Temple's bound by hand for the lowest S level of charges −2, −3, +9 with masses 4, 1, ∞

Particles 1, 2 and 3 have charges −2, −3, +9 and masses 4, 1, ∞, and move in continuous space. With ħ = 1,
H = p₁²/8 + p₂²/2 − 18/r₁ − 27/r₂ + 6/r₁₂,
where r₁ and r₂ are measured from particle 3.
The S sector has L = 0 and even parity. Its continuum starts at E∞ = −648, the 1s energy of the pair (1, 3). Enclose its lowest level E₁ with a single exponential, relative to the binding energy B = E∞ − E₁.

Bounds are rounded outwards (lower ones down, upper ones up). Gaps and the final percentages come from the printed numbers.

The next level. Removing the positive term 6/r₁₂ lowers the first levels to −1012.5 (1s1s), −739.1… (1s2s) and −688.5 (1s3s). On 1s1s and 1s2s, r₁₂ has the matrix D ≈ [0.06024, −0.01978; −0.01978, 0.2235], and by Cauchy–Schwarz 1/r₁₂ is at least the operator that is D⁻¹ on them and 0 elsewhere (Bazley's projection). Adding 6D⁻¹ to their energies gives [−909.9, 9.1; 9.1, −711.5], with eigenvalues −910.3 and −711.1. 1s3s and the higher states stay put, so, rounding down, E₂ ≥ −712. With no level in between, (H − E₁)(H + 712) ≥ 0, which is Temple's E₁ ≥ ⟨H⟩ − σ²/(−712 − ⟨H⟩) for a state with ⟨H⟩ < −712 and variance σ².

An uncorrelated function. Take φ = exp(−71.5r₁ − 24r₂), with θᵢ the angle at particle i:
Hφ/φ ≈ −927.031 − 0.125/r₁ − 3/r₂ + 6/r₁₂.
Here ⟨1/r₁⟩ = 71.5, ⟨1/r₂⟩ = 24 and ⟨1/r₁₂⟩ ≈ 21.3494, so ⟨H⟩ ≈ −927.031 − 8.938 − 72.000 + 128.096 = −879.873, which rounds up to −879.87. Also ⟨1/r₁₂²⟩ ≈ 816.741, ⟨1/r₁²⟩ = 10224.5, ⟨1/(r₁r₁₂)⟩ ≈ 1607.62, ⟨1/r₂²⟩ = 1152 and ⟨1/(r₂r₁₂)⟩ ≈ 754.116. The covariances of 1/r₁, 1/r₂ and 1/r₁₂ are
[5110, 0, 81.1; 0, 576, 242; 81.1, 242, 361].
Weighted by the coefficients in Hφ/φ, the diagonal gives 80 + 5184 + 12996 and the cross terms −8834, so σ² ≈ 9430. Subtracting 9430/167.87 gives −936.1 ≤ E₁ ≤ −879.87.

A correlated function. Take φ = exp(−72r₁ − 26.5r₂ + 3.45r₁₂):
Hφ/φ ≈ −1006.564 − 0.5/r₂ + 1.6875/r₁₂ + 62.1 cos θ₁ + 91.425 cos θ₂.
Here ⟨1/r₂⟩ ≈ 23.409, ⟨1/r₁₂⟩ ≈ 20.290, ⟨cos θ₁⟩ ≈ 0.32972 and ⟨cos θ₂⟩ ≈ 0.89585, so ⟨H⟩ ≈ −1006.564 − 11.705 + 34.239 + 20.476 + 81.903 = −881.651, which rounds up to −881.65. The covariances of 1/r₂, 1/r₁₂, cos θ₁ and cos θ₂ are
[566, 228, 3.17, −2.60; 228, 317, −0.657, −1.79; 3.17, −0.657, 0.299, −0.0248; −2.60, −1.79, −0.0248, 0.0475].
Weighted by the coefficients in Hφ/φ, the diagonal gives 142 + 903 + 1153 + 397 and the cross terms −1316, so σ² ≈ 1280. Subtracting 1280/169.65 gives −889.20 ≤ E₁ ≤ −881.65.

For scale, a separate calculation with 91 Hylleraas terms gives −882.6159 ≤ E₁ ≤ −882.6134, whose upper end gives B ≈ 235. These are several choices of exp(−αr₁ − βr₂ + γr₁₂), some tuned on a coarse grid:
choice | α, β, γ | E₁ ≤ | σ² | E₁ ≥ | gap/B
hydrogenic | 72, 27, 0 | −871.31 | 15500 | −968.7 | 0.41
tuned for ⟨H⟩ at γ = 0 | 71, 22.5, 0 | −881.00 | 10140 | −941.0 | 0.26
tuned for Temple at γ = 0 | 71.5, 24, 0 | −879.87 | 9430 | −936.1 | 0.24
tuned for ⟨H⟩ | 71.5, 24.5, 2.2 | −882.19 | 2770 | −898.47 | 0.069
tuned for Temple | 72, 26.5, 3.45 | −881.65 | 1280 | −889.20 | 0.032
exact cusps | 72, 27, 4.8 | −880.95 | 2445 | −895.43 | 0.062

One more term, ψ = (1 + t f) exp(−72r₁ − 26.5r₂ + 3.45r₁₂), with t chosen for the lower bound:
f | t | E₁ ≤ | σ² | E₁ ≥ | gap/B
r₁₂² | −6.5 | −880.70 | 1189 | −887.75 | 0.030
r₁r₂ cos θ₃ | 25 | −882.108 | 637 | −885.86 | 0.016
(r₁ − r₂)² | 2.2 | −881.817 | 1215 | −888.98 | 0.030
r₂² | 8.5 | −881.90 | 1170 | −888.79 | 0.029
The table leaves out f = r₁₂, r₁r₂, r₁, r₂ and (r₁₂ − r₂), each of which removes under 3% of the lower bound's error. For f = r₁r₂ cos θ₃, in Lehmann's form, E₁ ≥ −712 + ‖(H + 712)ψ‖²/⟨ψ|H + 712|ψ⟩ ≈ −712 − (30061 − 42.746t + 0.77319t²)/(169.65 + 0.015833t − 8.0569e-4t²), which at t = 25 is at least −885.86.

Measured from −882.6134, that function's upper bound is 0.22% of B higher and its lower bound 1.4% lower, against 55% without repulsion. Bazley's small matrix itself gives E₁ ≥ −911, which is 12% lower.